Ground-state bootstrap of coupled anharmonic modes

On the whole of ℝ², with ħ = 1, H = ½(p_x² + p_y²) + V and
  V = 0.25x⁴ + 0.5y² + 0.25y⁴ − 0.5x²y + 0.25xy.
Bound the ground energy E₀ on both sides.

Bounds, including derived ones, are rounded outwards (lower ones down, upper ones up). Widths, growth factors and percentages come from the printed numbers, and keep two significant digits.

The partial derivatives of V are
  V_x = x³ − xy + 0.25y
  V_y = y³ − 0.5x² + 0.25x + y
Stationarity, ⟨[H, O]⟩ = 0, gives
  O = xp_x: ⟨p_x²⟩ = ⟨x⁴⟩ − ⟨x²y⟩ + 0.25⟨xy⟩
  O = yp_y: ⟨p_y²⟩ = ⟨y⁴⟩ − 0.5⟨x²y⟩ + 0.25⟨xy⟩ + ⟨y²⟩
  O = p_x: ⟨x³⟩ − ⟨xy⟩ + 0.25⟨y⟩ = 0
  O = p_y: ⟨y³⟩ − 0.5⟨x²⟩ + 0.25⟨x⟩ + ⟨y⟩ = 0
So E₀ = ⟨ε⟩, with ε = 0.75x⁴ + 0.75y⁴ − 1.25x²y + 0.5xy + y².

Every state has ⟨O†O⟩ ≥ 0, and the ground state also has ⟨O†[H, O]⟩ ≥ 0, as O cannot lower its energy. For O = ∂_x + W, with a polynomial W, these are ⟨P⟩ ≥ 0 and ⟨N⟩ ≥ 0, where
  P = xV_x + W² − W_x, N = ½V_xx − 2WV_x + 0.5|∇W|², and likewise in the other variables.

From below:
  O = ∂_x + 0.7x + 0.2y: P₁ = x⁴ − x²y + 0.49x² + 0.53xy + 0.04y² − 0.7
  O = ∂_y + 0.1x + 1.2y − 0.4x² + 0.1y²: P₂ = 0.16x⁴ − 0.08x²y² + 1.01y⁴ − 0.08x³ − 1.46x²y + 0.02xy² + 0.24y³ + 0.01x² + 0.49xy + 2.44y² − 0.2y − 1.2
  ε − 0.5P₁ − 0.5P₂ = 0.17x⁴ + 0.04x²y² + 0.245y⁴ + 0.04x³ − 0.02x²y − 0.01xy² − 0.12y³ − 0.25x² − 0.01xy − 0.24y² + 0.1y + 0.95
This equals 0.75 + vᵀGv, where the positive pivots of G's Gaussian elimination show that it is a sum of squares:
  v = (y², x², y, x, 1), G = [0.245, 0.02, −0.06, −0.005, −0.142; 0.02, 0.17, −0.01, 0.02, −0.135; −0.06, −0.01, 0.044, −0.005, 0.05; −0.005, 0.02, −0.005, 0.02, 0; −0.142, −0.135, 0.05, 0, 0.2], pivots ≈ 0.25, 0.17, 0.029, 0.016, 0.010
Hence E₀ ≥ 0.75.

From above:
  O = ∂_x + 1.9x: N₃ = −3.8x⁴ + 3.8x²y + 1.5x² − 0.95xy − 0.5y + 1.805
  O = ∂_y + 1.8y: N₄ = −3.6y⁴ + 1.8x²y − 0.9xy − 2.1y² + 2.12
  −ε − 0.25N₃ − 0.29N₄ − 0.01V_x + 0.05V_y = 0.2x⁴ + 0.294y⁴ − 0.01x³ − 0.222x²y + 0.05y³ − 0.4x² + 0.0085xy − 0.391y² + 0.0125x + 0.1725y − 1.06605
This equals −1.47 + vᵀGv:
  v = (y², x², y, x, 1), G = [0.294, 0, 0.025, 0, −0.233; 0, 0.2, −0.111, −0.005, −0.202; 0.025, −0.111, 0.075, 0.00425, 0.08625; 0, −0.005, 0.00425, 0.004, 0.00625; −0.233, −0.202, 0.08625, 0.00625, 0.40395], pivots ≈ 0.29, 0.20, 0.011, 0.0037, 0.011
Hence E₀ ≤ 1.47.

Give weight 1 to x and y and weight 2 to each momentum. Both conditions, for all O up to a total weight, and stationarity, for products of two such O, form a semidefinite program in the moments. Its least and greatest ⟨H⟩ bound E₀, and its duals are checked exactly. The width between the bounds is relative to the zero-point energy, E₀ − min V ≈ 1.04.

constraints | free moments | lower | upper | width | seconds
⟨V⟩ with position moments only | 14 | −0.0224 | none | — | 0.009
weight 2, without ⟨O†[H, O]⟩ ≥ 0 | 11 | 0.812 | none | — | 0.02
weight 2 (8 operators) | 17 | 0.812 | 1.384 | 0.55 | 0.02
weight 3 (16 operators) | 35 | 1.0107 | 1.037 | 0.025 | 0.06
weight 4 (30 operators) | 52 | 1.013301 | 1.01371 | 3.9×10⁻⁴ | 0.3
weight 5 (50 operators) | 85 | 1.01331580 | 1.01331659 | 7.6×10⁻⁷ | 2
weight 6 (80 operators) | 115 | 1.01331582 | 1.01331584 | 1.9×10⁻⁸ | 8

Trial states give E₀ ≤ 1.028 (Hartree product) and E₀ ≤ 1.01331583 (44 oscillator states a variable). The bootstrap's upper bound passes the first at weight 4.

With constraints left out at weight 4, each bound's distance from the opposite end of the best interval, [1.01331582, 1.01331583], grows by the factor in brackets:

restriction | lower | upper
momenta appear in no product | 1.0056 (×520) | 1.332 (×810)
no product of two momenta | 1.01318 (×9.2) | 1.01383 (×1.3)
⟨O†O⟩ only without momenta | 0.886 (×8600) | 1.045 (×80)
⟨O†O⟩ only to weight 3 | 1.0121 (×82) | 1.0210 (×19)
no O of weight 4 acts on y | 1.01276 (×37) | 1.0198 (×16)

The same constraints bound other means. The further columns are uncertified.

mean of | certified at weight 4 | a loose optimum at weight 2, without ⟨O†[H, O]⟩ ≥ 0 | Hartree product state
x | [−0.0564, −0.0552] | −0.069 | −0.028
y | [0.12874, 0.12926] | 0.16 | 0.12
x² | [0.4930, 0.4947] | 0.71 | 0.47
y² | [0.37771, 0.37805] | 0.45 | 0.37
xy | [−0.04968, −0.04927] | −0.11 | −0.0034
x⁴ | [0.65613, 0.65687] | 0.52 | 0.60
p_x² | [0.53887, 0.53936] | 0.36 | 0.54

The covariance of x and y is in [−0.04258, −0.04197], so they are anticorrelated. A Gaussian with variances 0.45 and 0.35, centred at (−0.02, 0.11), gives E₀ ≤ 1.0411, above the best upper bound by 2.7% of the zero-point energy. The harmonic approximation min V + ½Σω, with min V ≈ −0.02231 and ω ≈ 0.5666, 1.5079, gives 1.01494, which is provably too high.